Anticommutation bounds for the Kitaev–Γ model on a doubly bridged pair of triangles

With Pauli matrices X, Y, Z on 6 sites, H is the sum of
−4XᵢXⱼ − YᵢZⱼ − ZᵢYⱼ on i–j = 1–2, 3–4, 5–6
−4YᵢYⱼ − XᵢZⱼ − ZᵢXⱼ on i–j = 1–3, 2–5, 4–6
−4ZᵢZⱼ − XᵢYⱼ − YᵢXⱼ on i–j = 2–3, 4–5
Bound its lowest eigenvalue E₀.

Bounds, including those on the stars' eigenvalues, are rounded outwards (lower ones down, upper ones up). Percentages come from the printed bounds.

The 24 terms alone give E₀ ≥ −8×4 − 16×1 = −48. If strings P anticommute in pairs, (Σ cP)² = Σ c². Split H into such groups, and add up their minima:
  −4X₁X₂ − 4Y₁Y₃ − 4Z₂Z₃ ≥ −√48
  −Y₁Z₂ − X₂Z₅ − Y₂X₃ ≥ −√3
  −Z₁Y₂ − X₁Z₃ − X₂Y₃ ≥ −√3
  −4X₃X₄ − 4Y₄Y₆ − 4Z₄Z₅ ≥ −√48
  −Y₃Z₄ − X₄Z₆ − Y₄X₅ ≥ −√3
  −Z₃Y₄ − Z₁X₃ ≥ −√2
  −4X₅X₆ − 4Y₂Y₅ ≥ −√32
  −Y₅Z₆ − Z₂X₅ ≥ −√2
  −Z₅Y₆ − Z₄X₆ − X₄Y₅ ≥ −√3
So E₀ ≥ −2×√48 − 4×√3 − 2×√2 − √32 ≥ −29.270.

Halving some terms between two groups does better:
  −4X₁X₂ − 4Y₂Y₅ − 2Z₂Z₃ ≥ −6
  −Y₁Z₂ − X₂Z₅ − Y₂X₃ ≥ −√3
  −Z₁Y₂ − X₁Z₃ − 0.5X₂Y₃ ≥ −1.5
  −4X₃X₄ − 4Y₁Y₃ − 2Z₂Z₃ ≥ −6
  −Y₃Z₄ − X₄Z₆ − 0.5Y₄X₅ ≥ −1.5
  −Z₃Y₄ − Z₁X₃ − 0.5X₂Y₃ ≥ −1.5
  −4X₅X₆ − 4Y₄Y₆ − 4Z₄Z₅ ≥ −√48
  −Y₅Z₆ − Z₄X₆ − 0.5Y₄X₅ ≥ −1.5
  −Z₅Y₆ − Z₂X₅ − X₄Y₅ ≥ −√3
So E₀ ≥ −2×6 − 2×√3 − 4×1.5 − √48 ≥ −28.393.

Or split H into stars, each with half of each of one site's bonds. Their lowest eigenvalues are at least −4.071 for {1,6} and −5.063 for {2,3,4,5}, so E₀ ≥ −28.394.

From above, take a stabilizer state with X₁X₂ = Y₁Z₂ = X₃X₄ = Y₃Z₄ = X₅X₆ = Y₅Z₆ = +1. Then Z₁Y₂ = X₁X₂·Y₁Z₂ = +1, Z₃Y₄ = X₃X₄·Y₃Z₄ = +1 and Z₅Y₆ = X₅X₆·Y₅Z₆ = +1. The other 15 terms average 0, as each anticommutes with one of these (Y₁Y₃ with X₁X₂, X₁Z₃ with Y₁Z₂, Z₁X₃ with X₁X₂, Y₂Y₅ with X₁X₂, X₂Z₅ with Y₁Z₂, Z₂X₅ with X₁X₂, Y₄Y₆ with X₃X₄, X₄Z₆ with Y₃Z₄, …). So E₀ ≤ −3×4 − 6×1 = −18.

Diagonalization certifies −24.99910 ≤ E₀ ≤ −24.99909. Relative to that upper bound, the groups are 14% off, the stars 14% and the stabilizer state 28%. A moment bound minimizes ⟨H⟩ requiring only ⟨O†O⟩ ≥ 0, for O in the span of 1 and:
  the 18 single Paulis (42 moments after symmetry): E₀ ≥ −42.881, 72% off
  the 24 terms, knowing only which anticommute (Lovász): E₀ ≥ −28.143, 13% off
  the terms, with their true products (94 moments): E₀ ≥ −26.873, 7.5% off
  + all strings on a site or bond (322 moments, 0.1 s): E₀ ≥ −25.489, 2.0% off
  + products of touching terms (455 moments, 0.6 s): E₀ ≥ −24.99910, <0.001% off
  + products of any two terms (553 moments, 4 s): E₀ ≥ −24.99910, <0.001% off

Uncertified means of each type of term:
term | Lovász | last relaxation | a ground state
XX | 0.640 | 0.562 | 0.562
YZ | 0.640 | 0.575 | 0.575
ZY | 0.640 | 0.575 | 0.575
YY | 0.640 | 0.562 | 0.562
XZ | 0.640 | 0.575 | 0.575
ZX | 0.640 | 0.575 | 0.575
ZZ | 0.426 | 0.381 | 0.381
XY | 0.426 | 0.392 | 0.392
YX | 0.426 | 0.392 | 0.392